OHe⁹⁺ at a bond length of 0.3: a short moment bootstrap, with its complete proof

An electron moves around two fixed nuclei on the z axis: A, of charge 8, at z = −0.15, and B, of charge 2, at z = 0.15. Its distances are a from A and b from B. E is the ground-state energy. In atomic units, without the constant Coulomb energy between A and B,
  H = −∇²/2 + V, with V = −8/a − 2/b.
A large variational calculation gives a computed E, which guides the searches but is not used in the proofs. The task is to bound E from both sides without a basis set, by a proof that can be checked by hand.

Use the prolate spheroidal coordinates λ = 10(a + b)/3 and μ = 10(a − b)/3, and let p = λ² − μ², so that λ ≥ 1, −1 ≤ μ ≤ 1 and V = 40μ/p − 200λ/(3p). The lowest state is unique and has no nodes, so it is a function of λ and μ. With Δ = ∇²,
  |∇λ|² = 400(λ² − 1)/(9p), |∇μ|² = 400(1 − μ²)/(9p), ∇λ·∇μ = 0, Δλ = 800λ/(9p), Δμ = −800μ/(9p).

Let ψ be the lowest state, ⟨X⟩ the mean of X with weight |ψ|², and g = ∇ ln ψ. For any function f, ⟨f(H − E)⟩ = 0, which after integrating by parts reads
  ⟨f|g|²/2 + f(V − E) − Δf/4⟩ = 0.
For any vector field Y, integrating by parts gives
  ⟨Y·g + div Y/2⟩ = 0,
where div(h∇v) = ∇h·∇v + hΔv. Here Y and ∇f must stay bounded near the charges, have no jumps, and grow at most like a power, so that no boundary term is left. The bootstrap keeps a few of these identities, forgets that they come from a wave function, and allows any probability distribution of the configuration and of g that satisfies them. The bound is the lowest energy of any allowed distribution. An identity that this distribution already satisfies can't improve it alone. One that it violates may not either, if other distributions tie with it. To prove a bound, add the identities with multipliers, so that f and Y become sums. Completing the square in g gives
  ⟨f(V − E) − Δf/4 + div Y/2 − |Y|²/(2f)⟩ ≤ 0, provided that f ≥ 0.
So if the function in these brackets is nowhere negative with E₀ in place of E, then (E − E₀)⟨f⟩ ≥ 0, and E ≥ E₀. “Proved” means that this was verified rigorously for all configurations by Bernstein subdivision. Proved bounds are rounded outwards, the window comes from the printed bounds, and its percentage is rounded up. Limits are for ε → 0⁺, and a vanishing probability can still add to a mean that is large there. The distributions are rounded, so they meet even the kept identities only to within about 3% of their terms.

Each round scans a list of 13 simple identities for single additions, taking each f with its matching Y. It also looks for groups, by adding all the identities up to some degree and, if they gain, dropping the least useful in turn. It sets aside additions that gain too little, are numerically doubtful, or would bring more than 6 new identities or 10 in all. Of the rest it keeps the one with the largest estimate of ln(old gap/new gap)/(n + 1), even if another has a better bound. Here n is the number of identities added, and the gap is to the computed E. Any other additions shown are picked afterwards, and only if their bounds are worse and don't nearly tie. The tests on the distributions also come afterwards, and play no part in the choice.

Start with (1) and (2):
  (1) f = 1: ⟨|g|²⟩/2 + 40⟨μ/p⟩ − 200⟨λ/p⟩/3 − E = 0.
  (2) Y = ∇λ: ⟨∇λ·g⟩ + 400⟨λ/p⟩/9 = 0.
With f = 1 and Y = 2.4∇λ, E ≥ −128 is proved.
The allowed distribution with the lowest energy is about this one (computed), which no wave function has:
  probability 1 at λ = 1/ε + 1, μ = 0 (far away, in the midplane), with g = −2.4∇λ
  probability 4.8ε at λ = 1, μ = ε − 1 (at A), with g = −2.4∇λ

Round 1. Some of the candidate identities, tested on this distribution with E = −128:
  (3) Y = ∇μ: ⟨∇μ·g⟩ − 400⟨μ/p⟩/9 = 0.
    Here the left side is 0 + 107 ≈ 107.
  (4) f = μ: ⟨μ|g|²⟩/2 + 200⟨μ/p⟩/9 − 200⟨λμ/p⟩/3 + 40⟨μ²/p⟩ − E⟨μ⟩ = 0.
    Here the left side is 0 − 53 + 160 + 96 + 0 ≈ 203.
  (5) Y = μ∇λ: ⟨μ∇λ·g⟩ + 400⟨λμ/p⟩/9 = 0.
    Here the left side is 0 − 107 ≈ −107.
  (6) Y = μ∇μ: ⟨μ∇μ·g⟩ + 200⟨1/p⟩/9 − 200⟨μ²/p⟩/3 = 0.
    Here the left side is 0 + 53 − 160 ≈ −107.
Adding identities to those kept so far would give (computed):
  (3): E ≥ −50
  (4) and (5): E ≥ −106
  (6): E ≥ −48
  (3) and (6): E ≥ −40
Keep (3) and (6). The optimum is near f = 1 and Y = 1.29∇λ + (0.925 − 0.252μ)∇μ.
The search goes on, and adds identities in two more rounds. A short proof is then sought for each round in turn, from the last back, and this is the latest round that gives one. The best bound proved along the way, by Bernstein subdivision, is E ≥ −39.12, with f = 1 − 0.045λ − 0.388μ + 0.007λ² and Y = (1.1906 − 0.5μ)∇λ + (0.751 − 0.594μ)∇μ.

No short proof is found for E₀ = −40.3, so settle for E₀ = −40.6. Try larger and larger scales for the multipliers, rounding them to whole numbers one at a time and optimizing the rest again. The shortest proof found has f = 20 and Y = 26∇λ + (18 − 5μ)∇μ. Then
  Δf = 0
  div Y = −400(5 − 52λ + 36μ − 15μ²)/(9p)
  |Y|² = 270400(λ² − 1)/(9p) + 400(1 − μ²)(18 − 5μ)²/(9p)
  U = f(V − E₀) − Δf/4 + div Y/2 = 4(1827p − 50(5 + 8λ − 15μ²))/(9p)
No term of f is negative, so it remains to show that 2fU ≥ |Y|². Multiply by D = 9(λ² − μ²), which is positive:
  2DU = −2000 − 3200λ + 14616λ² − 8616μ²
  D|Y|² = −140800 − 72000μ + 270400λ² − 119600μ² + 72000μ³ − 10000μ⁴
  N = D(2fU − |Y|²) = 100800 − 64000λ + 72000μ + 21920λ² − 52720μ² − 72000μ³ + 10000μ⁴
N/(Df²) is lowest near λ = 1.6, μ = −0.78, so try simple squares, including some that are small there, along with factors that can't be negative in any configuration, and choose among them by linear programming:
  N = 2880(1 − μ)(4 + 5μ)² + 5400(3 − 2λ)² + 340(3 − 5μ²)² + 2880(1 + μ) + 180 + 800λ + 320λ² + 680μ² + 1500μ⁴
In the final forms, every term is a product of squares and of factors that are nonnegative in the allowed ranges, so N ≥ 0 everywhere, and E ≥ −40.6.

For an upper bound, try ψ = P exp(−S), with S = αλ and P a polynomial. With the parameters optimized (computed), a constant polynomial gives −30.88.
For one more term in it, 10 candidates are tried. The best, and a few of those that do clearly worse, would give:
  λ³: −30.89
  λμ²: −31.17
  μ⁴: −31.15
  μ: −36.95
Keep μ.
The other nine are tried for the next term, and are listed in the same way:
  λμ²: −38.33
  μ⁴: −38.22
  μ²: −38.55
  λ²μ²: −37.74
Keep μ².

Take S = 5λ/4 and P = 4 − 5μ + 3μ². By the variational principle E ≤ ⟨WP² + |∇P|²/2⟩/⟨P²⟩, where ⟨X⟩ is now the mean of X with weight exp(−2S). Here
  W = V + ΔS/2 − |∇S|²/2 = 5(125 − 40λ + 144μ − 125λ²)/(18p)
  P² = 16 − 40μ + 49μ² − 30μ³ + 9μ⁴
  |∇P|²/2 = 200(25 − 60μ + 11μ² + 60μ³ − 36μ⁴)/(9p)
The volume element is proportional to λ² − μ², with μ from −1 to 1 and λ from 1 to ∞. Every integrand is then a polynomial times exp(−kλ), and the integrals Aₙ of λⁿ exp(−kλ) obey Aₙ = A₀ + nAₙ₋₁/k.
With the exact means, ⟨P²⟩ ≈ 31.312 and ⟨WP² + |∇P|²/2⟩ ≈ −1206.0, which proves E ≤ −38.51.

Together, −40.6 ≤ E ≤ −38.51, a window of 2.09. The continuum starts at 0, so the state is bound, and the window is at most 5.5% of its binding energy.